Spectral gap of a quantum graph with 14 vertices and 18 wires

The wires are AC, BC, BD, CL, DE, DF, FI, GI, HN, IK of length 1; AB, AJ, EH, EM, FG, GJ, GK, HJ of length 2. The Hamiltonian is −d²/dx², with ψ continuous and outgoing slopes that add up to zero at each vertex, so λ₁ = 0. Bound the gap λ₂. Does an extra wire raise it or lower it?

Bounds are rounded outwards (lower ones down, upper ones up). Percentages and ratios come from the printed bounds.

Cutting CL, EM or HN disconnects the graph, so rearrangement compares it only with an interval of the same length 26 (Nicaise): λ₂ ≥ π²/676 ≥ 0.0146.

From above, take ψ linear on each wire, with A = −6, B = −5, C = −7, D = −1, E = −5, F = 6, G = 10, H = −6, I = 10, J = −1, K = 12, L = −7, M = −7, N = −6.

wire | ℓ | ∫ψ′² | ∫ψ | ∫ψ²
AB | 2 | 1/2 | −11 | 182/3
AC | 1 | 1 | −13/2 | 127/3
AJ | 2 | 25/2 | −7 | 86/3
BC | 1 | 4 | −6 | 109/3
BD | 1 | 16 | −3 | 31/3
CL | 1 | 0 | −7 | 49
DE | 1 | 16 | −3 | 31/3
DF | 1 | 49 | 5/2 | 31/3
EH | 2 | 1/2 | −11 | 182/3
EM | 2 | 2 | −12 | 218/3
FG | 2 | 8 | 16 | 392/3
FI | 1 | 16 | 8 | 196/3
GI | 1 | 0 | 10 | 100
GJ | 2 | 121/2 | 9 | 182/3
GK | 2 | 2 | 22 | 728/3
HJ | 2 | 25/2 | −7 | 86/3
HN | 1 | 0 | −6 | 36
IK | 1 | 4 | 11 | 364/3
all | 26 | 409/2 | −1 | 3500/3

With its mean removed, λ₂ ≤ (409/2)/(3500/3 − (−1)²/26) = 15951/90997 ≤ 0.1753.

On all such functions, ∫ψ′² − 0.15∫ψ² has the diagonal (1.75, 2.3, 2.85, 2.85, 1.75, 2.3, 2.15, 1.75, 2.85, 1.2, 1.35, 0.95, 0.4, 0.95) and the off-diagonals −1.025 for ℓ = 1 and −0.55 for ℓ = 2. Of its pivots 1.75, 2.13, 1.40, 2.05, 1.24, 1.58, 1.96, 1.47, 1.18, −0.069, 13.3, 0.209, 0.186, 0.229, one is negative, so these functions' gap exceeds 0.15. The rest of a general ψ vanishes at the vertices, adds its energy without a cross term, and costs at least π²/4. By Cauchy–Schwarz, 1/λ₂ ≤ 1/0.15 + 4/π², so λ₂ ≥ 0.1414. Dividing the wires into equal elements, the same two arguments give:

length | nodes | lower | upper | width/upper | time
1 | 22 | 0.1661 | 0.1691 | 1.8% | 1 ms
1/2 | 48 | 0.16655 | 0.16726 | 0.42% | 3 ms
1/4 | 100 | 0.16664 | 0.16683 | 0.11% | 5 ms
1/8 | 204 | 0.166669 | 0.166714 | 0.027% | 20 ms

On a wire of length ℓ, a solution of energy k² is fixed by its end values, which allows an exact count. The number of levels below k² is Σ⌊kℓ/π⌋ plus the number of negative Gaussian pivots of the vertex matrix with diagonal Σ cot kℓ and off-diagonals −1/sin kℓ.

Here every kℓ is below π, so only the pivots count.

k | pivots, A to N | count
0.40826 | 4.19, 5.11, 3.24, 4.86, 2.88, 3.67, 4.62, 3.42, 2.50, −1.25, 6.15, 0.187, 0.284, 0.00010 | 1
0.40827 | 4.19, 5.11, 3.24, 4.86, 2.88, 3.67, 4.62, 3.42, 2.50, −1.25, 6.14, 0.186, 0.284, −0.00055 | 2

The count alone gives 0.1666762 ≤ λ₂ ≤ 0.1666844, and its lower bound is 11 times the first one.

An extra wire adds both a connection and some length. The same count is repeated for four of the 91 pairs of vertices, starting where the trial ψ differs most.

added | ℓ | trial ψ at its vertices | new λ₂ ≥ | new λ₂ ≤ | change of midpoint
CK | 1 | −7, 12 | 0.19001 | 0.19002 | +14%
CK | 3 | −7, 12 | 0.17592 | 0.17593 | +5.5%
CK | 8 | −7, 12 | 0.11729 | 0.11730 | −30%
FL | 1 | 6, −7 | 0.18266 | 0.18267 | +9.6%
FL | 3 | 6, −7 | 0.17586 | 0.17587 | +5.5%
FL | 8 | 6, −7 | 0.11247 | 0.11248 | −33%
JN | 1 | −1, −6 | 0.17007 | 0.17008 | +2.0%
JN | 3 | −1, −6 | 0.16412 | 0.16413 | −1.5%
JN | 8 | −1, −6 | 0.095342 | 0.095343 | −43%
HL | 1 | −6, −7 | 0.16140 | 0.16141 | −3.2%
HL | 3 | −6, −7 | 0.14866 | 0.14867 | −11%
HL | 8 | −6, −7 | 0.097434 | 0.097435 | −42%

Among these, the largest rise is 14%, for CK of length 1, and the largest fall is 43%, for JN of length 8.